Overlapping pair projectors on a tree of eight sites

Each site has d states, and Pᵢⱼ projects two sites on the pair state (i,j) = Σₖ|kk⟩/√d. Enclose the lowest eigenvalue E₀ of
  (a) H = −2P₁₂ − P₂₃ − 2P₃₄ − 2P₃₅ − P₄₆ − 2P₅₇ − 2P₆₈, with d = 5
  (b) H = −3P₁₂ − 2P₂₃ − 4P₃₄ − 2P₃₅ − 2P₄₆ − 3P₅₇ − 2P₆₈, with d = 5
  (c) H = −3P₁₂ − 3P₂₃ − 2P₃₄ − 3P₃₅ − 2P₄₆ − 3P₅₇ − 2P₆₈, with d = 5
  (d) H = −P₁₂ − 3P₂₃ − 2P₃₄ − P₃₅ − 2P₄₆ − 2P₅₇ − P₆₈, with d = 4

Bounds, including intermediate ones, are rounded outwards (lower ones down, upper ones up). Percentages come from the rounded numbers as printed.

(a) Giving each term its own lowest eigenvalue, E₀ ≥ −12. Two projectors that share a site obey PP′P = P/d², so their ranges overlap by 1/d. Divide each bond's coupling into weights w for its two ends. Around one site, Σ wP is then at most the top eigenvalue of the Gram matrix with diagonal w and other entries √(ww′)/d. That matrix is diagonal plus rank one, so a number λ, no less than any w, is at least that eigenvalue if Σ w/(dλ − (d − 1)w) ≤ 1. Split −H into the left sides of
  2P₁₂ + (1/2)P₂₃ ≤ 2.03, as 2/2.15 + 0.5/8.15 ≤ 0.9916
  (1/2)P₂₃ + 2P₃₄ + P₃₅ ≤ 2.11, as 0.5/8.55 + 2/2.55 + 1/6.55 ≤ 0.9955
  P₃₅ + 2P₅₇ ≤ 2.08, as 1/6.4 + 2/2.4 ≤ 0.9896
  P₄₆ + 2P₆₈ ≤ 2.08, as 1/6.4 + 2/2.4 ≤ 0.9896
So E₀ ≥ −83/10 = −8.3.

For an upper bound, take 4a + b with a = (1,2)(3,4)(5,7)(6,8), b = (1,2)(3,5)(4,7)(6,8). Two such products, drawn together, form loops, and overlap by d^(loops − pairs). Pᵢⱼ multiplies that by 1 if i and j are an odd number of steps apart on a loop, by 1/d if an even number, and by 1/d² if on different loops. So
  ⟨a|H|a⟩ = −(8 + 4/25) = −204/25
  ⟨a|b⟩ = 1/5, ⟨a|H|b⟩ = −(1/5)(10 + 2/25) = −252/125
  ⟨b|H|b⟩ = −(6 + 6/25) = −156/25
and ⟨H⟩ = [16·(−204/25) + 8·(−252/125) − 156/25]/[16 + 8·(1/5) + 1] = −6372/775 ≤ −8.2219.

Hence −8.3 ≤ E₀ ≤ −8.2219, a gap of 1.0% of the trial energy's depth below the spectrum's mean (at −12/25).

(b) Term by term, E₀ ≥ −18. Split −H into the left sides of
  3P₁₂ + P₂₃ ≤ 3.06, as 3/3.3 + 1/11.3 ≤ 0.9976
  P₂₃ + 2P₃₄ + (1/2)P₃₅ ≤ 2.11, as 1/6.55 + 2/2.55 + 0.5/8.55 ≤ 0.9955
  2P₃₄ + P₄₆ ≤ 2.08, as 2/2.4 + 1/6.4 ≤ 0.9896
  (3/2)P₃₅ + 3P₅₇ ≤ 3.12, as 1.5/9.6 + 3/3.6 ≤ 0.9896
  P₄₆ + 2P₆₈ ≤ 2.08, as 1/6.4 + 2/2.4 ≤ 0.9896
So E₀ ≥ −12.45.

For an upper bound, take 4a + b with a = (1,2)(3,4)(5,7)(6,8), b = (1,2)(3,8)(4,6)(5,7). So
  ⟨a|H|a⟩ = −(12 + 6/25) = −306/25
  ⟨a|b⟩ = 1/5, ⟨a|H|b⟩ = −(1/5)(14 + 4/25) = −354/125
  ⟨b|H|b⟩ = −(8 + 10/25) = −42/5
and ⟨H⟩ = [16·(−306/25) + 8·(−354/125) − 42/5]/[16 + 8·(1/5) + 1] = −9454/775 ≤ −12.1987.

Hence −12.45 ≤ E₀ ≤ −12.1987, a gap of 2.2% of the trial energy's depth below the spectrum's mean (at −18/25).

(c) Term by term, E₀ ≥ −18. Split −H into the left sides of
  3P₁₂ + 2P₂₃ ≤ 3.2, as 3/4 + 2/8 = 1
  P₂₃ + (3/2)P₃₄ + P₃₅ ≤ 1.73, as 1/4.65 + 1.5/2.65 + 1/4.65 ≤ 0.9962
  (1/2)P₃₄ + (1/2)P₄₆ ≤ 0.6, as 0.5/1 + 0.5/1 = 1
  2P₃₅ + 3P₅₇ ≤ 3.2, as 2/8 + 3/4 = 1
  (3/2)P₄₆ + 2P₆₈ ≤ 2.18, as 1.5/4.9 + 2/2.9 ≤ 0.9958
So E₀ ≥ −10.91.

For an upper bound, take 4a + b + c with a = (1,2)(3,4)(5,7)(6,8), b = (1,2)(3,5)(4,7)(6,8), c = (1,4)(2,3)(5,7)(6,8). So
  ⟨a|H|a⟩ = −(10 + 8/25) = −258/25
  ⟨a|b⟩ = 1/5, ⟨a|H|b⟩ = −(1/5)(13 + 5/25) = −66/25
  ⟨a|c⟩ = 1/5, ⟨a|H|c⟩ = −(1/5)(13 + 5/25) = −66/25
  ⟨b|H|b⟩ = −(8 + 10/25) = −42/5
  ⟨b|c⟩ = 1/25, ⟨b|H|c⟩ = −(1/25)(16 + 2/25) = −402/625
  ⟨c|H|c⟩ = −(8 + 10/25) = −42/5
and ⟨H⟩ = [16·(−258/25) + 8·(−66/25) + 8·(−66/25) − 42/5 + 2·(−402/625) − 42/5]/[16 + 8·(1/5) + 8·(1/5) + 1 + 2·(1/25) + 1] = −1854/175 ≤ −10.5942.

Hence −10.91 ≤ E₀ ≤ −10.5942, a gap of 3.2% of the trial energy's depth below the spectrum's mean (at −18/25).

(d) Term by term, E₀ ≥ −12. Split −H into the left sides of
  P₁₂ + P₂₃ ≤ 1.25, as 1/2 + 1/2 = 1
  2P₂₃ + (3/2)P₃₄ + (1/2)P₃₅ ≤ 2.31, as 2/3.24 + 1.5/4.74 + 0.5/7.74 ≤ 0.9984
  (1/2)P₃₄ + (1/2)P₄₆ ≤ 0.625, as 0.5/1 + 0.5/1 = 1
  (1/2)P₃₅ + 2P₅₇ ≤ 2.05, as 0.5/6.7 + 2/2.2 ≤ 0.9838
  (3/2)P₄₆ + P₆₈ ≤ 1.65, as 1.5/2.1 + 1/3.6 ≤ 0.9921
So E₀ ≥ −7.885.

For an upper bound, take 3a + b + c with a = (1,8)(2,3)(4,6)(5,7), b = (1,2)(3,4)(5,7)(6,8), c = (1,4)(2,3)(5,7)(6,8). So
  ⟨a|H|a⟩ = −(7 + 5/16) = −117/16
  ⟨a|b⟩ = 1/16, ⟨a|H|b⟩ = −(1/16)(11 + 1/16) = −177/256
  ⟨a|c⟩ = 1/4, ⟨a|H|c⟩ = −(1/4)(8 + 4/16) = −33/16
  ⟨b|H|b⟩ = −(6 + 6/16) = −51/8
  ⟨b|c⟩ = 1/4, ⟨b|H|c⟩ = −(1/4)(9 + 3/16) = −147/64
  ⟨c|H|c⟩ = −(6 + 6/16) = −51/8
and ⟨H⟩ = [9·(−117/16) + 6·(−177/256) + 6·(−33/16) − 51/8 + 2·(−147/64) − 51/8]/[9 + 6·(1/16) + 6·(1/4) + 1 + 2·(1/4) + 1] ≤ −7.4526.

Hence −7.885 ≤ E₀ ≤ −7.4526, a gap of 6.5% of the trial energy's depth below the spectrum's mean (at −3/4).